4 to 15 fermions held together by a logarithmic potential in two dimensions

N identical fermions move in the two-dimensional continuum at zero total momentum, with H = Σpᵢ²/2m + Σv(rᵢⱼ) over all pairs and v(r) = ln r. Units are ħ = m = 1. All have the same spin. Bound the bottom E of the spectrum for N = 4, 6, 9 and 15.

Bounds are rounded outwards (lower ones down, upper ones up), with each boson energy in the summary rounded up. Gaps come from the printed numbers.

Pairs. At zero total momentum H is the sum over pairs of ap² + v with a = 2/N (Hall–Post), so an even pair is above that operator's lowest even level, and an odd pair above its lowest odd one. Here every pair is odd.
Stars. H is also half the sum, over each choice of a central particle, of the others moving independently around it in ap² + v with a = 1/(N − 1) (Lévy-Leblond). They must fill its levels by Pauli's rule. Let Fₙ be the sum of the lowest n states; labels such as 1p count the levels within a partial wave. A spin state with n particles then contributes [(N − n)Fₙ + nFₙ₋₁]/2.
Upper bounds come from determinants of oscillator orbitals, the lowest being exp(−r²/2s), filled in the order x, y, xx, xy, …. With Q quanta, their internal kinetic energy is (Q + (N − 1))/2s, and their potential energy is a sum of Talmi integrals Iₖ, the means of v in the densities r²ᵏ exp(−r²/2s). As v is concave in r², any tangent α + λr² lies above it, and that solvable problem bounds E from the same side (envelope theory).

N = 4. At a = 1/2 the even and odd levels are at least 0.179 and 1.039. So E ≥ 6 × 1.039 ≥ 6.234. At a = 1/3 the lowest states are at or above −0.023 (1s) and 0.836 (1p ×2), so E ≥ 2 F₃ = 2 × 1.649 ≥ 3.298. The determinant has Q = 4 and ⟨H⟩ = 3.5/s + (25/4)I₁ − (5/2)I₂ + (9/4)I₃. At s = 1.17, I₀, I₁, … ≈ 0.136468, 0.636468, 0.886468, 1.05313, so ⟨H⟩ ≈ 2.9915 + 4.1313 and E ≤ 7.123. The tangent at r = 2.33 has α ≈ 0.3459 and λ ≈ 0.09210, so E ≤ 6α + 7√(8λ) ≤ 8.084.

N = 6. At a = 1/3 the even and odd levels are at least −0.0228 and 0.8368. So E ≥ 15 × 0.8368 ≥ 12.55. At a = 1/5 the lowest states are at or above −0.2783 (1s), 0.5814 (1p ×2), 0.8565 (2s) and 1.0396 (1d ×2), so E ≥ 3 F₅ = 3 × 2.7806 ≥ 8.34. The determinant has Q = 8 and ⟨H⟩ = 6.5/s + 15I₁ − 9I₂ + 9I₃. At s = 0.867, I₀, I₁, … ≈ −0.01339, 0.4866, 0.7366, 0.9033, so ⟨H⟩ ≈ 7.50 + 8.80 and E ≤ 16.30. The tangent at r = 2.12 has α ≈ 0.25142 and λ ≈ 0.11125, so E ≤ 15α + 13√(12λ) ≤ 18.80.

N = 9. At a = 2/9 the even and odd levels are at least −0.2256 and 0.6341. So E ≥ 36 × 0.6341 ≥ 22.82. At a = 1/8 the lowest states are at or above −0.5133 (1s), 0.3464 (1p ×2), 0.6215 (2s), 0.8046 (1d ×2) and 0.9697 (2p ×2), so E ≥ 4.5 F₈ = 4.5 × 4.3496 ≥ 19.57. The determinant has Q = 17 and ⟨H⟩ = 12.5/s + (285/8)I₁ − 39I₂ + (459/8)I₃ − (147/4)I₄ + (75/4)I₅. At s = 0.694, I₀, I₁, … ≈ −0.1247, 0.3753, 0.6253, 0.7920, 0.9170, 1.017, so ⟨H⟩ ≈ 18.012 + 19.793 and E ≤ 37.81. The tangent at r = 2.09 has α ≈ 0.2372 and λ ≈ 0.1145, so E ≤ 36α + 25√(18λ) ≤ 44.43.

N = 15. At a = 2/15 the even and odd levels are at least −0.4810 and 0.3787. So E ≥ 105 × 0.3787 ≥ 39.76. At a = 1/14 the lowest states are at or above −0.7931 (1s), 0.0666 (1p ×2), 0.3417 (2s), 0.5248 (1d ×2), 0.6899 (2p ×2), 0.8383 (1f ×2), 0.8576 (3s), 0.9563 (2d ×2) and 1.0748 (3p ×2), so E ≥ 7.5 F₁₄ = 7.5 × 7.6328 ≥ 57.24. The determinant has Q = 40 and ⟨H⟩ = 27/s + ⟨V⟩. At s = 0.514, ⟨H⟩ ≈ 52.5292 + 51.2710 and E ≤ 103.81. The tangent at r = 1.99 has α ≈ 0.188135 and λ ≈ 0.126259, so E ≤ 105α + 54√(30λ) ≤ 124.86.

Summary. The first bound puts every pair in the even level. The gap is between the best lower bound and the upper one, relative to the trial state's kinetic energy.
N | no Pauli rule | parity | stars | upper bound | gap
4 | 1.074 | 6.234 | 3.298 | 7.123 | 30% (parity)
6 | −0.35 | 12.55 | 8.34 | 16.30 | 50% (parity)
9 | −8.13 | 22.82 | 19.57 | 37.81 | 83% (parity)
15 | −50.51 | 39.76 | 57.24 | 103.81 | 89% (stars)
Subtracting the energy of a Gaussian state of as many bosons proves that antisymmetry costs at least 6.234 − 1.269 = 4.965 for N = 4, 12.55 − 0.13 = 12.42 for N = 6, 22.82 + 6.98 = 29.80 for N = 9 and 57.24 + 47.19 = 104.43 for N = 15.